Closed-form bounds for a C₁₄H₁₂ hydrocarbon with two hexagons in the Hubbard model

The molecule is C₁₄H₁₂, with the SMILES C=Cc1ccc2cc(C=C)ccc2c1. Its 14 carbons, numbered in that order, have one π orbital each, and the 15 bonds are 1–2–…–10, 11–12–13–14, 3–14, 6–13 and 8–11. The Hamiltonian is H = −t Σ hᵢⱼ + U Σ nᵢ↑nᵢ↓, where hᵢⱼ = Σσ (c†ᵢσ cⱼσ + h.c.) hops along a bond. Here t = 1 and U = 2, so energies are in units of t.

We bracket E₀, the lowest energy of this finite lattice model with 14 π electrons, from the bond graph and its spectrum. Working figures are rounded, while bounds come from interval arithmetic.

Bounds are rounded outwards (lower ones down, upper ones up), and working figures to the nearest. Gaps and percentages come from the printed bounds, and a percentage after “at least” is rounded down.

The graph is bipartite, with the seven atoms 1, 3, 5, 7, 9, 11 and 13 on one sublattice and seven on the other, so by Lieb's theorem the ground state has spin 0. Its adjacency matrix A has no zero eigenvalues, and the eigenvalues are ±x, where y = x² solves y⁷ − 15y⁶ + 85y⁵ − 233y⁴ + 329y³ − 235y² + 78y − 9 = 0. So x = 2.3727, 1.9372, 1.4984, 1.3393, 0.8588, 0.7767 and 0.4876. Dropping the repulsion gives E₀ ≥ −2Σx ≥ −18.542.

Langer and Mattis's bound splits H − 7 by spin, into two copies of Tσ + 0.5Σsᵢ(nᵢσ − ½), where Tσ is one spin's hopping and sᵢ = 2nᵢ,−σ − 1 = ±1 is conserved. With s the diagonal matrix of those signs, each is at least −½tr√(A² + 0.25 − 0.5(As + sA)). Changing sign on one sublattice reverses only the last term, so by concavity it can be dropped:
E₀ ≥ 7 − tr√(A² + 0.25) ≈ 7 − 2(2.4248 + 2.0007 + 1.5796 + 1.4296 + 0.9937 + 0.9237 + 0.6984) = −13.1010, and the certified bound is E₀ ≥ −13.102.

Counting closed walks avoids the eigenvalues. From tr A² = 30, Jensen's inequality gives E₀ ≥ 7 − 14√(15/7 + 0.25) ≥ −14.657. The graph has 15 bonds, 20 two-bond paths, 26 three-bond paths, four three-armed stars and two 6-cycles, so tr A⁴ = 2×15 + 4×20 = 110 and tr A⁶ = 2×15 + 12×20 + 6×26 + 12×4 + 12×2 = 498. The Gauss rule with these moments of y = x² has nodes at the roots of 80y² − 459y + 355, 0.9214 and 4.8161, with weights 9.6093 and 4.3907. It can only overestimate √(y + 0.25), whose fourth derivative is negative, so E₀ ≥ −13.283, which recovers 88% of the 1.555 that Jensen lost.

From above, the free determinant has double occupancy 1/4 on each atom, so E₀ ≤ 7 − 2Σx ≤ −11.541. A self-consistent unrestricted determinant reaches −11.546, with |n↑ − n↓| = 0.30 (1, 10), 0.21 (2, 9), 0.18 (7, 14), 0.14 (5, 12), 0.13 (4, 11), 0.12 (3, 8) and 0.09 (6, 13) on the atoms in brackets.

The free determinant Φ can also be mixed with Σ(nᵢ↑ − ½)(nᵢ↓ − ½)Φ. Φ's bond orders pᵢⱼ = (sign A)ᵢⱼ are 0.907 (1–2), 0.411 (2–3), 0.550 (3–4), 0.658 (3–14), 0.740 (4–5), 0.543 (5–6), 0.573 (6–7) and 0.507 (6–13) up to symmetry. Before rounding, they have Σp⁴ = 3.085 over all pairs and Σp³ = 4.171 over bonds. By Wick's theorem the new state has norm² v = (14 + 2×3.085)/16 = 1.261, and lies (18.541 + 2×4.171)/(4v) = 5.330 above Φ. This two-state mixture has about −11.541 + 2.665 − √(2.665² + 4v), and gives E₀ ≤ −12.361.

With the two-state mixture, −13.102 ≤ E₀ ≤ −12.361, a gap of 6.0% of that state's binding energy from separate atoms. A matrix-product state of bond dimension 200 reaches −12.579, so at least 29% of that gap is on the upper side. Redoing the closed-form constructions at other U gives:

U | E₀ ≥ | ≤ free determinant | ≤ two-state mixture | gap to the best of these
0.25 | −17.694 | −17.666 | −17.681 | 0.074%
0.5 | −16.898 | −16.791 | −16.849 | 0.29%
1 | −15.458 | −15.041 | −15.268 | 1.2%
3 | −11.282 | −8.041 | −9.671 | 17%
4 | −9.850 | −4.541 | −7.098 | 39%